Bottom of the lowest band, from local energies, in a body-centred tetragonal lattice with space group I4₁md

A particle in the infinite continuum has H = −∇² + V, where

V = C₁ − 2 C₂
C₁ = cos x cos z − cos y sin z
C₂ = cos x cos y cos 2z

The coordinates are the phases bᵢ·r of the conventional cell's reciprocal basis, so ∇² = ∂x² + ∂y² + 0.25∂z², with energies in units of ħ²b₁²/2m. Reciprocal vectors G = (h, j, l) have integer entries with h + j + l even, and |G|² = h² + j² + 0.25l². Bound the least energy E₀, which is measured from V's mean.

Bounds and percentage ranges are rounded outwards (lower limits down, upper ones up). Percentages come from the printed numbers.

Term by term V ≥ −(1×2 + 2×1) = −4, and subdividing the cell proves V ≥ v = −3.06. To improve on E₀ ≥ −3.06, write H = (∇ + ∇S)†·(∇ + ∇S) + ε, with S real and periodic. Here ε = V + ∇²S − |∇S|² is the local energy of exp(−S). The first term is nonnegative and annihilates exp(−S), so min ε ≤ E₀ ≤ max ε (Barta).

Build S from C₁ and C₂. Each symmetrized wave C below has −∇²C = tC, so its coefficient in ∇Cᵢ·∇Cⱼ is that in CᵢCⱼ times (tᵢ + tⱼ − t)/2.

wave | t | size at most
C₁ | 1.25 | 2
C₂ | 3 | 1
C₃ = cos x sin z + cos y cos z | 1.25 | 2
C₄ = cos x cos y sin 2z | 3 | 1
C₅ = cos x sin 3z − cos y cos 3z | 3.25 | 2
C₆ = cos 2x + cos 2y | 4 | 2
C₇ = cos 4z | 4 | 1
C₈ = cos 2x cos 2z − cos 2y cos 2z | 5 | 2
C₉ = cos 2x cos y cos z + cos x cos 2y sin z | 5.25 | 2
C₁₀ = cos 2x cos y cos 3z − cos x cos 2y sin 3z | 7.25 | 2
C₁₁ = cos 2x cos 2y | 8 | 1
C₁₂ = cos 2x cos 4z + cos 2y cos 4z | 8 | 2
C₁₃ = cos 2x cos 2y cos 4z | 12 | 1

C₁² = 1/2 − C₄ + (1/4) C₆ + (1/4) C₈, so |∇C₁|² = 5/8 + (1/4) C₄ − (3/16) C₆ − (5/16) C₈
C₁C₂ = (1/4) C₃ − (1/4) C₅ + (1/4) C₉ + (1/4) C₁₀, so ∇C₁·∇C₂ = (3/8) C₃ − (1/8) C₅ − (1/8) C₉ − (3/8) C₁₀
C₂² = 1/8 + (1/8) C₆ + (1/8) C₇ + (1/8) C₁₁ + (1/8) C₁₂ + (1/8) C₁₃, so |∇C₂|² = 3/8 + (1/8) C₆ + (1/8) C₇ − (1/8) C₁₁ − (1/8) C₁₂ − (3/8) C₁₃

For S = s₁C₁ + s₂C₂, ε has mean −0.625 s₁² − 0.375 s₂², and its terms include C₁ times 1 − 1.25 s₁ and C₂ times −2 − 3 s₂.

The coefficients 0.8 and −2/3 would make ∇²S cancel V. Tuned for a term-by-term estimate, S = −0.66 C₂ gives
ε = −0.16335 + C₁ − 0.02 C₂ − 0.05445 C₆ − 0.05445 C₇ + 0.05445 C₁₁ + 0.05445 C₁₂ + 0.16335 C₁₃.
The waves add up to at most 2.5101 in size, so E₀ ≥ −2.674.

Tuned for the true minimum, S = 0.36 C₁ − 0.56 C₂ gives
ε = −0.1986 + 0.55 C₁ − 0.32 C₂ + 0.1512 C₃ − 0.0324 C₄ − 0.0504 C₅ − 0.0149 C₆ − 0.0392 C₇ + 0.0405 C₈ − 0.0504 C₉ − 0.1512 C₁₀ + 0.0392 C₁₁ + 0.0392 C₁₂ + 0.1176 C₁₃.
Subdivision proves −1.116 ≤ ε ≤ 0.94 everywhere.

Since min ε is concave in S, it can be maximized numerically, and then proved by subdivision. The listed waves join S in order of their terms' sizes in the last ε above. The shortfall is measured from the upper end of −0.5864 ≤ E₀ ≤ −0.5863, which Ritz's method and a Schur complement give in 658 fully symmetric functions (the ground state is positive, so it has that symmetry).

waves in S | rounded coefficients of C₁, C₂ | E₀ ≥ | relative shortfall | time
C₁ and C₂ | 0.36, −0.57 | −1.116 | 90% | 73 ms
+ C₃, C₁₀ | 0.62, −0.49 | −0.886 | 51% | 0.7 s
+ C₅, C₉, C₁₃ | 0.60, −0.57 | −0.761 | 30% | 3.3 s
+ C₄, C₆, C₇, C₈, C₁₁, C₁₂ | 0.54, −0.62 | −0.718 | 22% | 0.9 s
+ 13 more from the previous row's ε | 0.57, −0.67 | −0.667 | 14% | 1.4 s

Second-order perturbation theory gives −1²×(1/2)/1.25 − 2²×(1/8)/3 ≈ −0.5667, which is provably too high, by 3.3% to 3.4% of |E₀|.

Scale V by λ, and compare the first row's bound and relative shortfall with those of the Schur complement on the 5 functions of least t, which lowers λV among the rest to a floor proved afresh for each λ. Barta's bounds use the unrounded coefficients.

λ | E₀ at most | floor of λV | rounded coefficients in S | Barta | Schur
0.25 | −0.03564 | −0.764 | 0.15, −0.17 | −0.1178 (231%) | −0.03576 (0.34%)
1 | −0.5863 | −3.06 | 0.36, −0.57 | −1.116 (90%) | −0.772 (32%)
4 | −6.21 | −12.3 | 0.73, −1.5 | −7.34 (18%) | −10.99 (77%)
16 | −36.2 | −48.9 | 1.5, −3.3 | −38.0 (5.0%) | −54.9 (52%)

Barta's bound is the higher only at λ = 4 and 16.